Smearing bounds for a quantum plasma of three species

Point charges Z fill space on a rigid background of charge density −3/(4πr_s³), with Coulomb forces, in Hartree units. We bound the ground-state energy per particle, ε, at r_s = 0.08, 0.15, 0.8 and 6.

Species | Fixed share | Z | Mass | Statistics
A | 0.2 | 1 | 1 | Fermi, two flavours
B | 0.5 | 3 | 3 | Fermi, one flavour
C | 0.3 | 4 | 8 | Fermi, one flavour

Bounds are rounded outwards (lower ones down, upper ones up), and each species' trial energy is rounded up. Gaps come from the printed numbers.

Following Lieb and Narnhofer, smear each charge over a radius R, with a share Q(y) of it within yR. By Newton's theorem that lowers the repulsion, and with the self-energies Z²α/R added the electrostatic energy is positive. Here α = (1 + ∫₀¹Q²/y² dy)/2. The background costs ZβR²/(2r_s³) more, with β = ∫₀¹y² dQ. The best R = r_s∛(Zα/β) bounds the potential energy by −cZ^(5/3)/r_s, where c = (3/2)∛(α²β).

(a) The density ∝ (1 + 5y²)(1 − y³)/y² has Q = (12/19)y + (20/19)y³ − (3/19)y⁴ − (10/19)y⁶, so Q²/y² = 144/361 + (480/361)y² − (72/361)y³ + (400/361)y⁴ − (360/361)y⁵ + (9/361)y⁶ − (400/361)y⁷ + (60/361)y⁸ + (100/361)y¹⁰. Then 2α = 1 + 144/361 + 160/361 − 18/361 + 80/361 − 60/361 + 9/2527 − 50/361 + 20/1083 + 100/3971 = 146464/83391, and β = 4/19 + 12/19 − 2/19 − 15/38 = 13/38. So ∛(α/β) = 1.369 and c ≤ 0.9621.

(b) The density ∝ (1 − y⁶)/y has Q = (4/3)y² − (1/3)y⁸, so Q²/y² = (16/9)y² − (8/9)y⁸ + (1/9)y¹⁴. Then 2α = 1 + 16/27 − 8/81 + 1/135 = 608/405, and β = 2/3 − 4/15 = 2/5. So ∛(α/β) = 1.233 and c ≤ 0.9129.

(c) The density ∝ y(1 + 3y²)(1 − y⁴) has Q = (10/13)y⁴ + (20/13)y⁶ − (5/13)y⁸ − (12/13)y¹⁰, so Q²/y² = (100/169)y⁶ + (400/169)y⁸ + (300/169)y¹⁰ − (440/169)y¹² − (35/13)y¹⁴ + (120/169)y¹⁶ + (144/169)y¹⁸. Then 2α = 1 + 100/1183 + 400/1521 + 300/1859 − 440/2197 − 7/39 + 120/2873 + 144/3211 = 597872896/491774283, and β = 20/39 + 15/13 − 4/13 − 10/13 = 23/39. So ∛(α/β) = 1.010 and c ≤ 0.9027.

The uniform ball has α = β = 3/5 and c = 9/10, the best of these. Here ⟨Z^(5/3)⟩ = 0.2 + 0.5 × 6.24025 + 0.3 × 10.0794 = 6.34395, which one radius for all would raise to ∛(⟨Z²⟩²⟨Z⟩) = ∛(9.5² × 2.9) = 6.39659. Ideal Fermi seas bound the kinetic energy by (0.2 × 0.185822 + 0.5 × 0.181116 + 0.3 × 0.0483157)/r_s² = 0.142217/r_s². From above, fermions take the best of a Fermi sea, a polarized one and a polarized determinant of Gaussians on a bcc lattice. The species are either mixed but independent, or apart in neutral domains, and the table has each one's energy per particle.

r_s | 0.08 | 0.15 | 0.8 | 6
ε ≥, uniform balls of one radius | −49.75 | −32.06 | −6.974 | −0.9556
ε ≥, (a) | −54.08 | −34.37 | −7.408 | −1.0134
ε ≥, (b) | −50.18 | −32.29 | −7.018 | −0.9613
ε ≥, (c) | −49.37 | −31.86 | −6.937 | −0.9505
ε ≥, uniform balls with R ∝ ∛Z | −49.15 | −31.75 | −6.915 | −0.9477
A mixed | 26.69 (sea) | 7.01 (sea) | 0.056 (sea) | −0.0345 (crystal)
B mixed | −7.84 (sea) | −11.24 (crystal) | −4.100 (crystal) | −0.6743 (crystal)
C mixed | −54.05 (crystal) | −33.11 (crystal) | −7.456 (crystal) | −1.0750 (crystal)
ε ≤, mixed | −14.79 | −14.15 | −4.275 | −0.6665
A apart | 166.93 (sea) | 46.06 (sea) | 1.154 (sea) | −0.0474 (polarized)
B apart | −1.10 (sea) | −11.52 (sea) | −4.894 (crystal) | −0.8297 (crystal)
C apart | −66.26 (crystal) | −41.96 (crystal) | −9.801 (crystal) | −1.4326 (crystal)
ε ≤, apart | 12.96 | −9.13 | −5.156 | −0.8541
best gap/(0.9⟨Z^(5/3)⟩/r_s) | 48% | 46% | 25% | 9.8%

With each species in its own neutral domain, the kinetic bound becomes 0.387632/r_s², so ε ≥ −10.81 at r_s = 0.08. That exceeds the upper bound, so there they don't separate in that way.